Cutting a C₂₁H₁₅ radical with four hexagons into fragments: lower bounds in the Hubbard model

The molecule is C₂₁H₁₅, with the SMILES [CH2]c1ccc2c(c1)cc(-c1ccccc1)c1ccccc12. Its 21 carbons, numbered in that order, have one π orbital each, and the 24 bonds are 1–2–…–7, 8–9–…–15, 16–17–18–19–20–21, 2–7, 5–21, 6–8, 9–16, 10–15 and 16–21. The Hamiltonian is H = −t Σ hᵢⱼ + U Σ nᵢ↑nᵢ↓, where hᵢⱼ = Σσ (c†ᵢσ cⱼσ + h.c.) hops along a bond. Here t = 1 and U = 4, so energies are in units of t.

We bound E₀, the lowest energy of this finite lattice model with 21 π electrons, using interacting pieces of at most six atoms.

Bounds are rounded outwards (lower ones down, upper ones up), unless marked “about”. Gaps and percentages come from the printed numbers.

From above, the best determinant found gives −11.068 and a matrix-product state of bond dimension 300 gives E₀ ≤ −13.459, with a hopping energy of −23.0. For a lower bound, put xᵢ = nᵢ − 1 and qᵢ = xᵢ²/2. Since Σxᵢ = 0, the on-site terms equal 4Σqᵢ. If H is cut into pieces, E₀ is at least the sum of their lowest eigenvalues, each taken over all electron numbers N and spins S (Anderson's bound).

Start with the stars (an atom and its neighbours). A piece that lies inside a larger one is dropped. Each term is shared equally among those of the 20 pieces that contain it. Like pieces share a row.

piece | how many | N, S | energy ≥
−h₁₂ − (1/2)(h₂₃ + h₂₇) + 4q₁ + (4/3)(q₂ + q₃ + q₇) | 1 | 4, 1 | −1.4082
−(1/2)(h₂₃ + h₃₄) + (4/3)(q₂ + q₃ + q₄) | 6 | 3, 1/2 | −0.7932
−(1/2)(h₂₇ + h₆₇) + (4/3)(q₂ + q₇) + q₆ | 6 | 3, 1/2 | −0.8247
−(1/2)(h₄₅ + h₅₆ + h₅,₂₁) + (4/3)q₄ + q₅ + q₆ + q₂₁ | 4 | 4, 1 | −1.1430
−(1/2)(h₅₆ + h₆₇ + h₆₈) + q₅ + q₆ + (4/3)(q₇ + q₈) | 2 | 4, 1 | −1.1152
−(1/2)(h₆₈ + h₈₉) + q₆ + q₉ + (4/3)q₈ | 1 | 3, 1/2 | −0.8558

So E₀ ≥ −1.4082 − 6×0.7932 − 6×0.8247 − 4×1.1430 − 2×1.1152 − 0.8558 = −18.7738. The pieces' ground states disagree: ⟨h₂₃⟩ is 0.76 in {1, 2, 3, 7} but 1.22 in {2, 3, 4} (the symmetry-averaged trial state has 0.84), and ⟨q₇⟩ is 0.048 in {1, 2, 3, 7} but 0.150 in {2, 6, 7} (the trial state has 0.103). Moving a little of a term to the piece where it contributes the higher energy raises the sum.

The next table tunes the shares, then adds a free-electron piece that spans the whole graph (its minimum is −Σ|one-electron levels|), and then lets overlapping pieces trade terms Sᵢ·Sⱼ, xᵢxⱼ and longer hops that cancel in the sum. A linking piece is a bond that those rings miss, with its neighbours if that makes at most six.

pieces | how many | atoms in each | equal | tuned | free piece | trades | gap/hopping energy | seconds
bonds | 24 | 2 | −31.50 | −31.40 | −23.83 | −23.83 | 45% | 4.6
stars | 20 | 3–4 | −18.78 | −16.33 | −16.33 | −16.21 | 12% | 7.5
connected triples | 34 | 3 | −20.70 | −18.88 | −18.45 | −18.41 | 22% | 14
hexagons with linking pieces | 6 | 4–6 | −17.08 | −16.15 | −16.04 | −15.81 | 10% | 18
connected sets of four | 55 | 4 | −20.44 | −15.93 | −15.93 | −15.38 | 8.4% | 85
bonds with all their neighbours | 23 | 4–6 | −18.31 | −15.48 | −15.48 | −14.92 | 6.4% | 73

For the bonds with all their neighbours, the three steps remove 58%, 0% and 12% of the equal shares' gap. The connected sets of four end above the hexagons with linking pieces, although the latter have up to six atoms. Without the free piece, the tuned bonds do worse than simply dropping U, which gives about −28.59.

Here is a whole certificate on the hexagons with linking pieces, with the shares from the column “free piece” rounded. A piece's slack is its mean in the trial state less its bound.

piece | copies | N, S | energy ≥ | slack
−h₁₂ − 0.6h₂₃ − 0.5h₂₇ + 4(q₁ + q₂) + 0.2q₃ − 0.1q₇ | 1 | 3, 1/2 or 5, 1/2 | −1.281 | 0.131
−0.4(h₂₃ + h₅₆) − 0.5h₂₇ − h₃₄ − 0.9h₄₅ − 0.8h₆₇ + 3.8q₃ + 4q₄ + 2.1q₅ + 1.9q₆ + 4.1q₇ | 1 | 6, 0 | −2.574 | 0.469
−0.4(h₅₆ + h₈₉) − 0.6h₅,₂₁ − 0.8h₆₈ − 0.3h₁₆,₂₁ + 1.9q₅ + 2.1(q₆ + q₂₁) + 4.1q₈ − 0.2q₉ + 0.4q₁₆ | 1 | 5, 1/2 or 7, 1/2 | −1.600 | 0.648
−0.6h₈₉ − h₉,₁₀ − 0.9h₉,₁₆ − 0.5(h₁₀,₁₁ + h₁₀,₁₅) − 0.1q₈ + 4.2q₉ + 3.7q₁₀ + 0.2(q₁₁ + q₁₅) + 1.3q₁₆ | 1 | 6, 0 | −2.287 | 0.484
−0.5(h₁₀,₁₁ + h₁₀,₁₅) − (h₁₁,₁₂ + h₁₂,₁₃ + h₁₃,₁₄ + h₁₄,₁₅) + 0.3q₁₀ + 3.8(q₁₁ + q₁₅) + 4(q₁₂ + q₁₃ + q₁₄) | 1 | 6, 0 | −3.101 | 0.089
−0.9h₁₆,₁₇ − 0.4h₁₆,₂₁ − (h₁₇,₁₈ + h₁₈,₁₉ + h₁₉,₂₀) − 0.8h₂₀,₂₁ + 2.3q₁₆ + 4(q₁₇ + q₁₈ + q₁₉ + q₂₀) + 1.9q₂₁ | 1 | 6, 0 | −3.189 | 0.333
−0.1(h₄₅ + h₉,₁₆ + h₁₆,₁₇) − 0.2(h₅₆ + h₆₇ + h₆₈ + h₂₀,₂₁) − 0.4h₅,₂₁ − 0.3h₁₆,₂₁ | 1 | free | −2.074 | 0.492

So E₀ ≥ −1.281 − 2.574 − 1.600 − 2.287 − 3.101 − 3.189 − 2.074 = −16.106. The slacks add up to 2.646, which is this certificate's gap up to rounding, and 24% of that lies in the piece on {5, 6, 8, 9, 16, 21}. The best entry in the table of all the cuts gives −14.92 ≤ E₀ ≤ −13.459.